Slowest relaxation of a stirred mixture of 3 species

N particles react by
2A ⇌ 2B, k = 4 forward, 1 back
2A ⇌ B + C, k = 2 forward, 1 back
A + B ⇌ 2C, k = 1 forward, 2 back
A + C ⇌ B + C, k = 2 forward, 1 back
at rates k·nn′/N, or k·n(n − 1)/N for like reactants. Bound the master equation's least nonzero decay rate Δ, over all compositions, as N → ∞.

All bounds are rounded outwards (lower ones down, upper ones up). The percentage width comes from the printed bounds.

Write dp/dt = −Hp/N. Detailed balance holds at A:B:C = 1:2:1, so H is similar to a sum of positive terms hᵢⱼ, one for each pair of particles. Two particles: H = [[12,0,−2,−1], [0,2,0,−1], [−8,0,2,0], [−4,−2,0,2]] on AA,AC,BB,BC; H = [[1,−4], [−1,4]] on AB,CC. So a pair term has norm at most 13.713.

Upper bounds. The fractions obey a′ = −12a² − ab − 2ac + 2b² + 3bc + 2c², b′ = 10a² − ab + 2ac − 2b² − 2bc + 2c², c′ = 2a² + 2ab − bc − 4c². Near an equilibrium, linear observables are eigenfunctions up to an error of order 1/√N, so each nonzero eigenvalue x of the linearized dynamics is at least Δ. Its matrix is minus the Jacobian. For example, by composition A:B:C,
1:2:1 has [[28,−10,−8], [−20,11,−2], [−8,−1,10]]/4, x(4x² − 49x + 108) = 0, so Δ ≤ (49 − √673)/8 ≤ 2.8823.

Lower bounds. H² sums products of pair terms that coincide (≥ 0), share one particle (T) or are disjoint (R ≥ 0). If T + tR ≥ κH for n particles and some fixed t, averaging over the n-subsets of N particles gives T + tR(n − 3)/(N − 3) ≥ κH(N − 2)/(n − 2). For large N the left side is at most H², so Δ ≥ κ/(n − 2). For n = 3, κ is the least generalized eigenvalue away from the zero mode. On the class of connected states on which H acts:
AAA,AAB,AAC,ABB,ABC,ACC,BBB,BBC,BCC,CCC: H = [[36,0,0,−2,−1,0,0,0,0,0], [0,14,0,0,0,−4,−6,−2,0,0], [0,0,16,0,−1,0,0,−2,−2,0], [−24,0,0,4,0,0,0,0,−4,0], [−12,0,−4,0,5,0,0,−2,0,−12], [0,−2,0,0,0,8,0,0,−2,0], [0,−8,0,0,0,0,6,0,0,0], [0,−4,−8,0,−2,0,0,6,0,0], [0,0,−4,−2,0,−4,0,0,8,0], [0,0,0,0,−1,0,0,0,0,12]], T = [[864,0,0,−52,−27,0,0,2,8,12], [0,86,16,0,2,−68,−36,−12,8,0], [0,8,108,4,−13,4,0,−14,−20,12], [−624,0,16,42,16,16,0,0,−28,0], [−324,4,−52,16,36,0,0,−6,8,−144], [0,−34,4,4,0,48,12,4,−24,0], [0,−48,0,0,0,32,24,0,0,0], [24,−24,−56,0,−6,16,0,24,0,24], [48,8,−40,−14,4,−48,0,0,48,0], [12,0,4,0,−12,0,0,2,0,96]], κ = −1.371
That proves nothing.

Lower bounds on Δ as n grows. Knabe's version uses only the n-particle gap ε and the pair term's norm, and the other columns are κ/(n − 2):
n | largest matrix | gap ε of H ≥ | Knabe (ε − 13.713)/(n − 2) | t = 0 | t = 1 | t = 100 | seconds
3 | 10 | 1.446 | none | fails (≈ −1.4) | fails (≈ −1.4) | fails (≈ −1.4) | 0.01
4 | 15 | 3.372 | none | fails (≈ −0.48) | 0.269 | 2.30 | 0.02
5 | 21 | 5.984 | none | 0.0911 | 1.01 | 2.861 | 0.02
7 | 36 | 13.31 | none | 0.531 | 2.04 | 2.8731 | 0.03
10 | 66 | 24.62 | 1.36 | 0.815 | 2.51 | 2.8771 | 0.04
15 | 136 | 39.15 | 1.95 | 1.01 | 2.66 | 2.8793 | 0.08
25 | 351 | 68.04 | 2.36 | 1.17 | 2.75 | 2.8806 | 0.7

So 2.8806 ≤ Δ ≤ 2.8823, a width of 0.059% of the upper bound. A worst state (uncertified) at n = 25, t = 100 has mean composition 24:49:27%, against 25:50:25% for the best equilibrium above.